4 to 17 fermions held together by anharmonic springs in two dimensions

N identical fermions move in the two-dimensional continuum at zero total momentum, with H = Σpᵢ²/2m + Σv(rᵢⱼ) over all pairs and v(r) = r² + r⁴. Units are ħ = m = 1. All have the same spin. Bound the bottom E of the spectrum for N = 4, 6, 8 and 17.

Bounds are rounded outwards (lower ones down, upper ones up), with each boson energy in the summary rounded up. Gaps come from the printed numbers.

Pairs. At zero total momentum H is the sum over pairs of ap² + v with a = 2/N (Hall–Post), so an even pair is above that operator's lowest even level, and an odd pair above its lowest odd one. Here every pair is odd.
Stars. H is also half the sum, over each choice of a central particle, of the others moving independently around it in ap² + v with a = 1/(N − 1) (Lévy-Leblond). They must fill its levels by Pauli's rule. Let Fₙ be the sum of the lowest n states; labels such as 1p count the levels within a partial wave. A spin state with n particles then contributes [(N − n)Fₙ + nFₙ₋₁]/2.
Upper bounds come from determinants of oscillator orbitals, the lowest being exp(−r²/2s), filled in the order x, y, xx, xy, …. With Q quanta, their internal kinetic energy is (Q + (N − 1))/2s, and their potential energy is a sum of Talmi integrals Iₖ, the means of v in the densities r²ᵏ exp(−r²/2s). As v is convex in r², any tangent α + λr² lies below it, and that solvable problem bounds E from the same side (envelope theory).

N = 4. At a = 1/2 the even and odd levels are at least 1.951 and 4.235. So E ≥ 6 × 4.235 ≥ 25.41. At a = 1/3 the lowest states are at or above 1.536 (1s) and 3.318 (1p ×2), so E ≥ 2 F₃ = 2 × 8.172 ≥ 16.34. The determinant has Q = 4 and ⟨H⟩ = 3.5/s + (25/4)I₁ − (5/2)I₂ + (9/4)I₃. At s = 0.183, I₀, I₁, … ≈ 0.6339, 1.536, 2.705, 4.143, so ⟨H⟩ ≈ 19.13 + 12.16 and E ≤ 31.29. The tangent at r = 0.983 has α ≈ −0.9337 and λ ≈ 2.933, so E ≥ 6α + 7√(8λ) ≥ 28.30.

N = 6. At a = 1/3 the even and odd levels are at least 1.536 and 3.318. So E ≥ 15 × 3.318 ≥ 49.77. At a = 1/5 the lowest states are at or above 1.141 (1s), 2.448 (1p ×2) and 3.884 (1d ×2), so E ≥ 3 F₅ = 3 × 13.805 ≥ 41.41. The determinant has Q = 8 and ⟨H⟩ = 6.5/s + 15I₁ − 9I₂ + 9I₃. At s = 0.153, I₀, I₁, … ≈ 0.49327, 1.1738, 2.0416, 3.0967, so ⟨H⟩ ≈ 42.484 + 27.103 and E ≤ 69.59. The tangent at r = 0.946 has α ≈ −0.8009 and λ ≈ 2.790, so E ≥ 15α + 13√(12λ) ≥ 63.20.

N = 8. At a = 1/4 the even and odd levels are at least 1.299 and 2.795. So E ≥ 28 × 2.795 ≥ 78.26. At a = 1/7 the lowest states are at or above 0.940 (1s), 2.008 (1p ×2), 3.177 (1d ×2), 3.291 (2s) and 4.429 (1f ×2), so E ≥ 4 F₇ = 4 × 19.030 ≥ 76.12. The determinant has Q = 14 and ⟨H⟩ = 10.5/s + (1807/64)I₁ − (463/16)I₂ + (1341/32)I₃ − (415/16)I₄ + (815/64)I₅. At s = 0.132, I₀, I₁, … ≈ 0.40339, 0.94618, 1.6284, 2.4499, 3.4109, 4.5112, so ⟨H⟩ ≈ 79.55 + 51.24 and E ≤ 130.79. The tangent at r = 0.946 has α ≈ −0.80087 and λ ≈ 2.7898, so E ≥ 28α + 21√(16λ) ≥ 117.87.

N = 17. At a = 2/17 the even and odd levels are at least 0.842 and 1.793. So E ≥ 136 × 1.793 ≥ 243.8. At a = 1/16 the lowest states are at or above 0.589 (1s), 1.244 (1p ×2), 1.953 (1d ×2), 2.012 (2s), 2.707 (1f ×2), 2.811 (2p ×2), 3.500 (1g ×2), 3.641 (2d ×2), 3.689 (3s) and 4.330 (1h ×2), so E ≥ 8.5 F₁₆ = 8.5 × 42.332 ≥ 359.8. The determinant has Q = 50 and ⟨H⟩ = 33/s + ⟨V⟩. At s = 0.091, ⟨H⟩ ≈ 362.64 + 232.54 and E ≤ 595.2. The tangent at r = 0.925 has α ≈ −0.73209 and λ ≈ 2.7113, so E ≥ 136α + 66√(34λ) ≥ 534.1.

Summary. The first bound puts every pair in the even level. The gap is between the best lower bound and the upper one, relative to the trial state's kinetic energy.
N | no Pauli rule | parity | stars | envelope | upper bound | gap
4 | 11.70 | 25.41 | 16.34 | 28.30 | 31.29 | 16% (envelope)
6 | 23.04 | 49.77 | 41.41 | 63.20 | 69.59 | 15% (envelope)
8 | 36.37 | 78.26 | 76.12 | 117.87 | 130.79 | 16% (envelope)
17 | 114.5 | 243.8 | 359.8 | 534.1 | 595.2 | 17% (envelope)
Subtracting the energy of a Gaussian state of as many bosons proves that antisymmetry costs at least 28.30 − 11.78 = 16.52 for N = 4, 63.20 − 23.17 = 40.03 for N = 6, 117.87 − 36.56 = 81.31 for N = 8 and 534.1 − 115.0 = 419.1 for N = 17.